Which occupied and virtual blocks of T1 and T2 matter: 6 electrons in 5 orbitals of the molecule NN(O)O with its H5–N1–N2–O3 dihedral at 90°

The molecule H₄N₂O₂ (SMILES NN(O)O, with its heavy atoms numbered from the left), turned about its N1–N2 bond so that the dihedral H5–N1–N2–O3 is 90° (from 43°). Bond lengths in Å: N1–N2 1.37; N1–H5 1.02. We keep 6 electrons in 5 localized RHF/6-31G orbitals, and freeze the other 28. Filled in the mean field: 1 = σ(N1–N2), 2 = σ(N1–H5), 3 = sp(N1). Empty: 4 = σ*(N1–N2), 5 = σ*(N1–H5).

H = Σ h_pq E_pq + ½ Σ (pq|rs)(E_pq E_rs − δ_qr E_ps), where E_pq = a_p†a_q + b_p†b_q, and a and b annihilate up and down electrons. Our bounds are for this finite model, defined by these rounded integrals, with h_pq = h_qp, (pq|rs) = (qp|rs) = (rs|pq) and all others zero. Repulsion integrals under 10 were replaced by their mean field. All energies are in millihartree.
h11 = −3699, h22 = −3557, h33 = −3239, h44 = −2676, h55 = −2456, h12 = −207, h13 = −84, h14 = −417, h15 = 8, h23 = −148, h24 = −67, h25 = −511, h34 = −34, h35 = −3, h45 = 22
(11|11) = 785, (11|22) = 464, (11|33) = 512, (11|44) = 719, (11|55) = 437, (22|22) = 759, (22|33) = 533, (22|44) = 483, (22|55) = 676, (33|33) = 722, (33|44) = 535, (33|55) = 502, (44|44) = 713, (44|55) = 458, (55|55) = 662
(12|12) = 21, (13|13) = 31, (14|14) = 190, (15|15) = 18, (23|23) = 40, (24|24) = 27, (25|25) = 171, (34|34) = 34, (35|35) = 28, (45|45) = 24
(11|12) = 35, (11|14) = −26, (11|15) = −15, (11|24) = 38, (11|25) = 111, (11|34) = 35, (11|35) = −19, (22|12) = 15, (22|13) = −10, (22|14) = 116, (22|15) = 28, (22|23) = 14, (22|25) = 51, (22|34) = −19, (22|35) = 26, (33|13) = 33, (33|14) = 130, (33|15) = −16, (33|23) = 41, (33|25) = 138, (33|34) = 17, (33|45) = −33, (44|12) = 24, (44|15) = −17, (44|24) = 26, (44|25) = 127, (44|34) = 25, (44|35) = −13, (55|14) = 108, (55|15) = 22, (55|25) = 11, (55|34) = −11, (55|35) = 21
(12|14) = 10, (12|15) = 12, (12|24) = 22, (12|25) = 19, (12|45) = 16, (13|14) = 14, (13|34) = 27, (14|25) = 53, (14|45) = −17, (15|24) = 13, (15|25) = −13, (15|45) = 17, (23|25) = 12, (23|35) = 25, (24|45) = 21, (25|45) = −12

We want the energy E of the lowest singlet to within 0.4, using only some blocks of the three-index conditions. A block takes each factor from one class of the mean field's orbitals: occupied (o), {1,2,3}; virtual (v), {4,5}. The variational 2-RDM (two-electron reduced density matrix) lower bound, or bootstrap, is a semidefinite program. Its unknowns are the one- and two-body moments (expectation values), and it minimizes ⟨H⟩ under conditions that the true state meets. The moments that it finds, the minimizer, need not be those of any state. They can be taken real, and averaged over spin rotations. We start with the sum rules ⟨N⟩ = 6, ⟨E_pq N⟩ = 6⟨E_pq⟩ and ⟨S²⟩ = 0, and with ⟨O†O⟩ ≥ 0 for every O that removes two electrons (the P condition), adds two (Q) or moves one (G). At each step we try further conditions, shortlist them, and from that list keep the cheapest that meets the target, or else the cheapest that gains at least half as much as the best. A new block can be a matrix of its own, or share one with other blocks, which adds the entries between them. If it joins the last matrix that we kept, we count only the rise in cost.

For orbital 1, say, α1 = a1†a1, β1 = b1†b1, α1′ = 1 − α1, n1 = E11, m1 = 2 − n1, S1 is its spin, and z1 and d1 project on zero and double occupation. A configuration lists the number of electrons in each orbital. The upper bound comes from a truncated configuration-interaction (CI) trial state, here CI in the configurations 22200, 20202, 02220, 11211, 22020, 11202, 22002, 21102, 20220, 00222, 11220 and 12120, at −12909.285. Its main configurations, with their weights rounded down, are 22200 98.1%, 20202 0.79%, 02220 0.76%, 11211 0.12%, 22020 0.04%, 11202 0.02%. We build several such states with the help of full CI, which is affordable here, and pick one with a small error. Full CI also guides the search, by showing how much is left to gain. Numbers are computed in floating point unless they are called proved. Proved bounds are rounded outwards. Unproved energies and gains can be off by 1 in their last digit, as we round them so that they add up. Working uses the printed numbers, an expectation value given without working uses the unrounded moments, and a 0 may be a small number rounded.

Step 1. P, Q and G give −12910.942, which leaves a gap of 1.657. We show a few of the moments, rounded, in units of 10⁻⁵. We mostly pick ones that differ a lot from the trial state's, or that a test below depends on.
moment | meaning | trial state | minimizer
d4 | σ*(N1–N2) doubly occupied | 835 | 907
m2n4 | holes in σ(N1–H5) times electrons in σ*(N1–N2) | 213 | 521
m2n5 | holes in σ(N1–H5) times electrons in σ*(N1–H5) | 3410 | 3693
n4n5 | electrons in σ*(N1–N2) times electrons in σ*(N1–H5) | 159 | 608
E41² | a pair from σ(N1–N2) to σ*(N1–N2) | −17458 | −17912
E52² | a pair from σ(N1–H5) to σ*(N1–H5) | −17810 | −18391
E12E54 | electrons from σ(N1–H5) to σ(N1–N2) and from σ*(N1–N2) to σ*(N1–H5) | −1040 | −1420
Against the trial state, the minimizer changes the terms of H that move no electrons by +2.38. Among the others, it saves most on moving a pair from σ(N1–H5) to σ*(N1–H5) (−0.99), then a pair from σ(N1–N2) to σ*(N1–N2) (−0.86), then two electrons from σ(N1–N2) and σ(N1–H5) to σ*(N1–N2) and σ*(N1–H5) (−0.66).
With K = n4 + n5 electrons excited, ⟨K(K − 1)⟩/⟨K⟩ would be 1 for double excitations alone. It is 1.02 in the trial state and 1.25 in the minimizer, whose excitations come in larger bunches.

To find the numbered tests, we scan thousands of simple three-index inequalities at the minimizer, and pick a few that it breaks, favouring short ones with a large estimated gain.

Erdahl's T1 condition is ⟨O†O + OO†⟩ ≥ 0 for any sum O of products of three annihilators. The three-body terms cancel.
(1) This tests the amplitude for moving two electrons from σ(N1–H5) and σ*(N1–N2) to σ(N1–N2) and σ*(N1–H5) with the T1 operators u = a2b4a5, v = a1a4b4 and w = a1a5b5, writing (u,v) for ⟨u†v + vu†⟩.
(u,u) = ⟨α2β4α5 + α2′β4′α5′⟩ = ⟨½ m2 − ¼ m2n4 − ¼ m2n5 + ¼ n4n5 − ⅓ S2·S4 + ⅓ S2·S5 − ⅓ S4·S5⟩ = ½(1897) − ¼(521) − ¼(3693) + ¼(608) − ⅓(59) + ⅓(−68) − ⅓(−69) ≈ 27.7
(v,v) = ⟨α1α4β4 + α1′α4′β4′⟩ = ⟨½ m1 + d4 − ½ m1n4⟩ = ½(1799) + 907 − ½(3454) = 79.5
(w,w) = ⟨α1α5β5 + α1′α5′β5′⟩ = ⟨½ m1 + d5 − ½ m1n5⟩ = ½(1799) + 945 − ½(517) = 1586
(u,v) = ⟨−a2†a5†a4a1⟩ = ⟨−⅙ E21E54 + ⅙ E51E24⟩ = −⅙(−98) + ⅙(−76) ≈ 3.7
(u,w) = ⟨−a1†b5†b4a2⟩ = ⟨−⅓ E12E54 − ⅙ E52E14⟩ = −⅓(−1420) − ⅙(1220) = 270
(v,w) = ⟨a5†b5†b4a4⟩ = ⟨½ E54²⟩ = ½(483) = 241.5
For O = 4u + 2v − w, (O,O) = 16(27.7) + 4(79.5) + 1586 + 16(3.7) − 8(270) − 4(241.5) ≈ −720, which is impossible. The trial state gives 507.

T2 is like T1, but for products of a creator followed by two annihilators.
(2) This tests the amplitude for moving two electrons from σ(N1–H5) and σ*(N1–N2) to σ(N1–N2) and σ*(N1–H5) with the T2 operators u = b4†a1a4, v = b4†a2a5 and w = b5†a2a4.
(u,u) = ⟨α1α4β4′ + α1′α4′β4⟩ = ⟨½ n4 − d4 + ⅔ S1·S4⟩ = ½(1909) − 907 + ⅔(−65) ≈ 4.2
(v,v) = ⟨α2β4′α5 + α2′β4α5′⟩ = ⟨½ n5 + ¼ m2n4 − ¼ m2n5 − ¼ n4n5 + ⅓ S2·S4 + ⅓ S2·S5 + ⅓ S4·S5⟩ = ½(2023) + ¼(521) − ¼(3693) − ¼(608) + ⅓(59) + ⅓(−68) + ⅓(−69) = 40.5
(w,w) = ⟨α2α4β5′ + α2′α4′β5⟩ = ⟨½ n4 − ¼ m2n4 + ¼ m2n5 − ¼ n4n5 + ⅓ S2·S4 + ⅓ S2·S5 + ⅓ S4·S5⟩ = ½(1909) − ¼(521) + ¼(3693) − ¼(608) + ⅓(59) + ⅓(−68) + ⅓(−69) = 1569.5
(u,v) = ⟨a2†a5†a4a1⟩ = ⟨⅙ E21E54 − ⅙ E51E24⟩ = ⅙(−98) − ⅙(−76) ≈ −3.7
(u,w) = ⟨−a1†b5†b4a2⟩ = ⟨−⅓ E12E54 − ⅙ E52E14⟩ = −⅓(−1420) − ⅙(1220) = 270
(v,w) = ⟨−a5†b5†b4a4⟩ = ⟨−½ E54²⟩ = −½(483) = −241.5
For O = 4u − 2v − w, (O,O) = 16(4.2) + 4(40.5) + 1569.5 − 16(−3.7) − 8(270) + 4(−241.5) ≈ −1268, which is impossible. The trial state gives 461.

A condition's cost is its number of Lagrange multipliers: one for an equation or inequality, and r(r + 1)/2 for each spin block with r rows, which makes 1000 for P, Q and G. Its least eigenvalue is that of its matrix at the current minimizer, in the moments' units, with a row for each distinct product of operators. Its gain is the rise in the bound when we add it and solve again.
condition | cost | least eigenvalue | gain
T1 on ooo | 37 | 98163 | 0.000
T1 on oov | 192 | −54 | 0.371
T1 on ovv | 84 | −66 | 0.330
T1 on vvv | 3 | 98272 | 0.000
T2 on o†oo | 423 | −13 | 0.013
T2 on o†ov | 837 | −97 | 0.606
T2 on o†vv | 84 | 98169 | 0.000
T2 on v†oo | 192 | 98113 | 0.000
T2 on v†ov | 378 | −109 | 0.683
T2 on v†vv | 39 | 1.8 | 0.000
We keep T1 on oov, and the gap falls to 1.286.

Step 2.
moment | meaning | trial state | minimizer
d4 | σ*(N1–N2) doubly occupied | 835 | 879
m1n5 | holes in σ(N1–N2) times electrons in σ*(N1–H5) | 215 | 511
n4n5 | electrons in σ*(N1–N2) times electrons in σ*(N1–H5) | 159 | 546
S2·S4 | spin correlation of σ(N1–H5) and σ*(N1–N2) | 31 | 71
E51E42 | electrons from σ(N1–N2) to σ*(N1–H5) and from σ(N1–H5) to σ*(N1–N2) | 627 | −1023
⟨K(K − 1)⟩/⟨K⟩ is 1.20, against 1.02 in the trial state.

(3) This tests the amplitude for moving two electrons from σ(N1–H5) and σ*(N1–N2) to σ(N1–N2) and σ*(N1–H5) with the T2 operators u = E42a4, v = n4a2 and w = E41a5.
(u,u) = ⟨n4 − d4 − 2 S2·S4⟩ = 1893 − 879 − 2(71) = 872
(v,v) = ⟨n4 + 2 d4⟩ = 1893 + 2(879) = 3651
(w,w) = ⟨n5 + ½ m1n4 − ½ m1n5 − ½ n4n5 − 2 S1·S4⟩ = 2033 + ½(3345) − ½(511) − ½(546) − 2(−71) = 3319
(u,v) = ⟨−½ n4 − d4⟩ = −½(1893) − 879 = −1825.5
(u,w) = ⟨½ E12E54⟩ = ½(−1440) = −720
(v,w) = ⟨½ E52E14⟩ = ½(1258) = 629
For O = 8u + 4v + w, (O,O) = 64(872) + 16(3651) + 3319 + 64(−1825.5) + 16(−720) + 8(629) = −5777, which is impossible. The trial state gives 1915.

(4) This tests the spins and occupations of σ(N1–N2), σ(N1–H5) and σ*(N1–N2) with the T2 operators u = b2†a1a2, v = b4†a1a4 and w = b4†a4a5.
(u,u) = ⟨α1α2β2′ + α1′α2′β2⟩ = ⟨½ m2 − z2 + ⅔ S1·S2⟩ = ½(1885) − 867 + ⅔(−104) ≈ 6.2
(v,v) = ⟨α1α4β4′ + α1′α4′β4⟩ = ⟨½ n4 − d4 + ⅔ S1·S4⟩ = ½(1893) − 879 + ⅔(−71) ≈ 20.2
(w,w) = ⟨α4β4′α5 + α4′β4α5′⟩ = ⟨½ n4 − d4 + ⅔ S4·S5⟩ = ½(1893) − 879 + ⅔(−100) ≈ 0.8
(u,v) = ⟨−a2†b4†b2a4⟩ = ⟨⅔ S2·S4⟩ = ⅔(71) ≈ 47
(u,w) = 0
(v,w) = ⟨−a5†a1α4 + a5†a1β4⟩ = ⟨⅙ E51n4 + ⅓ E41E54⟩ = ⅙(15) + ⅓(67) ≈ 24.8
For O = 2u − 2v + w, (O,O) = 4(6.2) + 4(20.2) + 0.8 − 8(47) + 4(0) − 4(24.8) ≈ −369, which is impossible. The trial state gives 55.

From here on we list a block on its own only if its least eigenvalue is negative, and among the six lowest for single blocks. We try only a few shared matrices: up to five that add a block to the last matrix that we kept and, from step 3, up to two that pair new blocks of the other type, T1 or T2. Where there are more to choose from, we compare their least eigenvalues, and favour low ones. We solve with 12 conditions, and list 7.
condition | cost | least eigenvalue | gain
T1 on ovv | 84 | −43 | 0.163
T2 on o†oo | 423 | −5.9 | 0.004
T2 on o†ov | 837 | −73 | 0.306
T2 on v†ov | 378 | −75 | 0.370
T1 on oov and ooo in one matrix | 187 | −8.4 | 0.033
T1 on oov and ovv in one matrix | 318 | −68 | 0.466
T1 on oov and vvv in one matrix | 39 | −28 | 0.100
We keep T1 on oov and ovv in one matrix, and the gap falls to 0.820.

Step 3. The unit is now 10⁻⁴.
moment | meaning | trial state | minimizer
d4 | σ*(N1–N2) doubly occupied | 84 | 87
d5 | σ*(N1–H5) doubly occupied | 86 | 90
m1n5 | holes in σ(N1–N2) times electrons in σ*(N1–H5) | 21 | 47
n4n5 | electrons in σ*(N1–N2) times electrons in σ*(N1–H5) | 16 | 56
E41² | a pair from σ(N1–N2) to σ*(N1–N2) | −1746 | −1772
⟨K(K − 1)⟩/⟨K⟩ is 1.21, against 1.02 in the trial state.

(5) This tests the amplitude for moving two electrons from σ(N1–H5) and σ*(N1–N2) to σ(N1–N2) and σ*(N1–H5) with the T2 operators u = b4†a1a4, v = b4†a2a5 and w = b5†a2a4.
(u,u) = ⟨α1α4β4′ + α1′α4′β4⟩ = ⟨½ n4 − d4 + ⅔ S1·S4⟩ = ½(188) − 87 + ⅔(−7) ≈ 2.3
(v,v) = ⟨α2β4′α5 + α2′β4α5′⟩ = ⟨½ n5 + ¼ m2n4 − ¼ m2n5 − ¼ n4n5 + ⅓ S2·S4 + ⅓ S2·S5 + ⅓ S4·S5⟩ = ½(197) + ¼(45) − ¼(351) − ¼(56) + ⅓(5) + ⅓(−7) + ⅓(−10) = 4
(w,w) = ⟨α2α4β5′ + α2′α4′β5⟩ = ⟨½ n4 − ¼ m2n4 + ¼ m2n5 − ¼ n4n5 + ⅓ S2·S4 + ⅓ S2·S5 + ⅓ S4·S5⟩ = ½(188) − ¼(45) + ¼(351) − ¼(56) + ⅓(5) + ⅓(−7) + ⅓(−10) = 152.5
(u,v) = ⟨a2†a5†a4a1⟩ = ⟨⅙ E21E54 − ⅙ E51E24⟩ = ⅙(−6) − ⅙(−1) ≈ −0.8
(u,w) = ⟨−a1†b5†b4a2⟩ = ⟨−⅓ E12E54 − ⅙ E52E14⟩ = −⅓(−127) − ⅙(119) = 22.5
(v,w) = ⟨−a5†b5†b4a4⟩ = ⟨−½ E54²⟩ = −½(34) = −17
For O = 6u − 3v − w, (O,O) = 36(2.3) + 9(4) + 152.5 − 36(−0.8) − 12(22.5) + 6(−17) ≈ −72, which is impossible. The trial state gives 34.

(6) This tests the amplitude for moving two electrons from σ(N1–H5) and σ*(N1–N2) to σ(N1–N2) and σ*(N1–H5) with the T2 operators u = E51a5, v = n5a1 and w = E52a4.
(u,u) = ⟨n5 − d5 − 2 S1·S5⟩ = 96
(v,v) = ⟨n5 + 2 d5⟩ = 377
(w,w) = ⟨n4 − ½ m2n4 + ½ m2n5 − ½ n4n5 − 2 S2·S5⟩ = 328
(u,v) = ⟨−½ n5 − d5⟩ = −189
(u,w) = ⟨½ E12E54⟩ = −64
(v,w) = ⟨½ E52E14⟩ = 59
For O = 10u + 5v + w, (O,O) = 100(96) + 25(377) + 328 + 100(−189) + 20(−64) + 10(59) = −237, which is impossible. The trial state gives 225.

We solve with 12 conditions, and list 7.
condition | cost | least eigenvalue | gain
T2 on o†oo | 423 | −0.64 | 0.005
T2 on o†ov | 837 | −3.5 | 0.105
T2 on v†ov | 378 | −3.3 | 0.117
T1 on oov, ovv and ooo in one matrix | 286 | −5.4 | 0.326
T1 on oov, ovv and vvv in one matrix | 63 | −2.3 | 0.053
T2 on o†ov and v†oo in one matrix | 1785 | −6.2 | 0.318
T2 on o†oo and v†ov in one matrix | 1557 | −6.1 | 0.250
We keep T1 on oov, ovv and ooo in one matrix, and the gap falls to 0.494.

Step 4. The unit is now 10⁻⁶.
moment | meaning | trial state | minimizer
d4 | σ*(N1–N2) doubly occupied | 8352 | 8608
m2m3 | holes in σ(N1–H5) times holes in sp(N1) | 95 | 812
n4n5 | electrons in σ*(N1–N2) times electrons in σ*(N1–H5) | 1594 | 3345
S4·S5 | spin correlation of σ*(N1–N2) and σ*(N1–H5) | −545 | −696
E51E42 | electrons from σ(N1–N2) to σ*(N1–H5) and from σ(N1–H5) to σ*(N1–N2) | 6266 | 1855
Against the trial state, the minimizer changes the terms of H that move no electrons by +1.15. Among the others, it saves most on moving two electrons from σ(N1–N2) and σ(N1–H5) to σ*(N1–N2) and σ*(N1–H5) (−0.38), then a pair from σ(N1–H5) to σ*(N1–H5) (−0.26), then a pair from σ(N1–N2) to σ*(N1–H5) (−0.17).

(7) This tests the spins and occupations of σ(N1–N2), σ*(N1–N2) and σ*(N1–H5) with the T2 operators u = b4†a1a4 and v = b5†a1a5.
(u,u) = ⟨α1α4β4′ + α1′α4′β4⟩ = ⟨½ n4 − d4 + ⅔ S1·S4⟩ = ½(18465) − 8608 + ⅔(−755) ≈ 121
(v,v) = ⟨α1α5β5′ + α1′α5′β5⟩ = ⟨½ n5 − d5 + ⅔ S1·S5⟩ = ½(19394) − 9028 + ⅔(445) ≈ 966
(u,v) = ⟨−a4†b5†b4a5⟩ = ⟨⅔ S4·S5⟩ = ⅔(−696) = −464
For O = 2u + v, (O,O) = 4(121) + 966 + 4(−464) = −406, which is impossible. The trial state gives 19.6.

We solve with 10 conditions, and list 6.
condition | cost | least eigenvalue | gain
T2 on o†oo | 423 | −44 | 0.007
T2 on o†ov | 837 | −164 | 0.042
T2 on v†ov | 378 | −197 | 0.057
T1 on oov, ovv, ooo and vvv in one matrix | 79 | −74 | 0.020
T2 on o†ov and v†oo in one matrix | 1785 | −278 | 0.093
T2 on o†ov and v†ov in one matrix | 2295 | −246 | 0.119
We keep T2 on o†ov and v†ov in one matrix, and the gap falls to 0.375.

T2′ extends T2 by letting each of its two squares add its own single annihilators, on any of the same orbitals, to O.
These four additions cost 3091, and meet the target. Leaving out each matrix in turn would lose 0.106 and 0.119. For comparison, P, Q and G would leave 0.474 with all of T1 at a cost of 875, or 0.282 with all of T2′ at a cost of 10455.

For the conditions that we kept, the Lagrange multipliers write H as a constant plus terms with nonnegative expectation values (a sum-of-squares certificate, too long to print). Rounding them and the trial state, checking in exact arithmetic and rounding the result outwards proves −12909.661 ≤ E ≤ −12909.284.
Evaluating the certificate in the trial state shows where the remaining gap is, rounded so as to add up: 0.027 in P, 0.046 in Q, 0.070 in G, 0.131 in T1 on oov, ovv and ooo in one matrix and 0.101 in T2 on o†ov and v†ov in one matrix. Full CI gives −12909.566, so 0.281 of the gap is the trial state's own error.